The O–F spin correlation in oxygen difluoride from energy bounds alone

Oxygen difluoride, OF₂, lies in the yz plane, with z pointing from O along the bisector of its two equal bonds. It has O–F = 1.40 Å and ∠FOF = 104°. Ĥ is the Coulomb Hamiltonian of 20 electrons (6 more are frozen) in 12 orbitals: 3a₁² 2b₂² 4a₁² 1b₁² 5a₁² 3b₂² 1a₂² 4b₂² 6a₁² 2b₁² of Hartree–Fock (RHF) in cc-pVDZ, and the 2 virtual combinations closest to the STO-3G space. Its rounded integrals define a finite-basis problem, not the continuum one. Energies are in mEh, with totals counted from E(RHF) = −273.464 Eh. The Fock levels are 3a₁ −1761 (69% on F), 2b₂ −1642 (94% on F), 4a₁ −1287 (60% on O), 1b₁ −819 (59% on F), 5a₁ −801 (74% on F), 3b₂ −799 (69% on F), 1a₂ −721 (100% on F), 4b₂ −677 (96% on F), 6a₁ −649 (65% on F), 2b₁ −578 (60% on O), 7a₁ 188 (51% on F) and 5b₂ 235 (59% on O). Percentages are uncertified weights of orbitals on sets of like atoms and, below, of vectors in excitations i → a of the RHF determinant (only the largest are listed).

ψ is the lowest of 480 ¹A₁ states (in C₂v), and A is the O–F spin correlation, the scalar product of the valence spins on the two atoms, averaged over the 2 such bonds. Operators are projected on these states. Atomic orbitals are the valence STO-3G functions, projected on the active orbitals and Löwdin-orthogonalized. Enclose ⟨A⟩ in ψ from the concavity of the lowest energy of Ĥ + λA, using a sharp floor under the second level and these trial states, found anew at each λ in fixed orbitals: Ritz vectors in the Hartree–Fock determinant's Krylov spaces. Bounds are rounded outwards. Widths are taken from the printed bounds; other table entries, intermediate steps and diagnostics use unrounded values.

As exceptions, the worked example's bounds on ⟨A⟩, its δ, each λ* and ratios quoted in the text come from the printed numbers. The Ritz bound U is rounded up, and Temple's L down.

The RHF value is −0.369. A's spectrum lies between A₋ = −1 and A₊ = 0. With ψ as a trial state, the lowest ¹A₁ level of Ĥ + λ(A + 0.37) obeys E₀(λ) ≤ E₀(0) + λ(⟨A⟩ + 0.37). So ⟨A⟩ is enclosed by a Ritz bound U ≥ E₀(0) and Temple's L = E − σ²/(β − E) ≤ E₀(±λ), where E and σ are a trial state's mean energy and spread. β is the second level (at λ = 0, 34% 4b₂ → 5b₂) rounded down, and is proved by an untimed Cholesky factorization after lifting the lowest state. λ is in mEh.

Krylov 6 (6 functions) has U = −128.14. At λ = 100, L = −143.445 − 20.697²/(163 + 143.445) ≈ −144.85, so ⟨A⟩ ≥ −0.37 + (−144.85 + 128.14)/100 ≈ −0.538. At λ = −100, L = −115.853 − 19.313²/(205 + 115.853) ≈ −117.02, so ⟨A⟩ ≤ −0.37 + (−128.14 + 117.02)/100 ≈ −0.481.
λ | E | σ | β | L | ⟨A⟩
−500 | −96.01 | 28.8 | 205 | −98.77 | ≤ −0.428
−200 | −106.55 | 21.9 | 218 | −108.02 | ≤ −0.470
−100 | −115.85 | 19.3 | 205 | −117.02 | ≤ −0.481
−50 | −121.62 | 18.8 | 197 | −122.74 | ≤ −0.478
−20 | −125.45 | 18.8 | 191 | −126.56 | ≤ −0.449
0 | −128.14 | 18.9 | 187 | −129.28 | –
20 | −130.96 | 19.1 | 182 | −132.13 | ≥ −0.570
50 | −135.42 | 19.6 | 175 | −136.66 | ≥ −0.541
100 | −143.45 | 20.7 | 163 | −144.85 | ≥ −0.538
200 | −161.76 | 23.8 | 134 | −163.68 | ≥ −0.548
500 | −234.32 | 33.7 | 28 | −238.65 | ≥ −0.592

Summed over excited states, the uncertified curvature −E₀″(0) is χ = 2×0.0665²/491 (33% 5a₁ → 7a₁) + 2×0.140²/689 (18% 4b₂ 6a₁ → 7a₁ 5b₂) + 2×0.140²/732 (21% 4b₂ 6a₁ → 7a₁ 5b₂) + 2×0.0935²/972 (16% 3b₂ 6a₁ → 7a₁ 5b₂) + … ≈ 0.000307. If the uncertainty δ = U − L(0) = 1.14 and χ stayed constant, ±λ would give a width of 2δ/λ + χλ, which is least, 0.053, at λ* = √(2.28/0.000307) ≈ 86. Of the actual 0.057, rounding aside, about 55% comes from curvature, 34% from the errors of L and the rest from the error of U. Upper bounds E cannot replace L: doing so at λ = ±1 would claim [−0.50808, −0.50778], and miss the true −0.50766.

For each trial space, trying round λ in a range set by λ*, the excitation gap and A's spread, and with the width in units of 0.139, the distance from RHF's −0.369 to the uncertified true −0.508:
trial | dimension | ms each | δ | λ* | best λ tried | lower | upper | width
RHF | 1 | <0.1 | 1000 | 2600 | 200, −1000 | A₋ | A₊ | 7.2
Krylov 2 | 2 | 0.3 | 140 | 960 | ±500 | A₋ | −0.2 | 5.8
Krylov 4 | 4 | 0.6 | 8.8 | 240 | ±200 | −0.61 | −0.43 | 1.3
Krylov 6 | 6 | 0.8 | 1.1 | 86 | ±100 | −0.538 | −0.481 | 0.41
Krylov 8 | 8 | 1 | 0.36 | 48 | ±50 | −0.523 | −0.492 | 0.22
Krylov 12 | 12 | 2 | 0.0053 | 5.9 | ±5 | −0.5095 | −0.5058 | 0.027
Krylov 16 | 16 | 2 | 0.00013 | 0.92 | ±1 | −0.50796 | −0.50737 | 0.0042

From Krylov 6 to Krylov 16, δ shrinks 8500-fold and the width 97-fold. The RHF value, −0.368905, is first excluded by Krylov 4, and Krylov 16 proves that correlation in this space lowers ⟨A⟩ by 0.13846 to 0.13906. ⟨A⟩ is negative, as Krylov 2 is the first to prove.

Varying O–F, with new orbitals but λ kept near its best value above, Krylov 16 gives:
O–F | RHF value | β − U | δ | λ | lower | upper
1.20 Å | −0.37 | 577 | 2.0×10⁻⁶ | ±0.5 | −0.449295 | −0.449217
1.40 Å | −0.37 | 315 | 0.00013 | ±1 | −0.50796 | −0.50737
1.60 Å | −0.37 | 171 | 0.0046 | ±5 | −0.5938 | −0.5887
1.90 Å | −0.37 | 67 | 0.039 | ±5 | −0.760 | −0.737
2.20 Å | −0.34 | 27 | 2.5 | ±5 | −1.4 | −0.3

So ⟨A⟩ falls at each step up to 1.90 Å.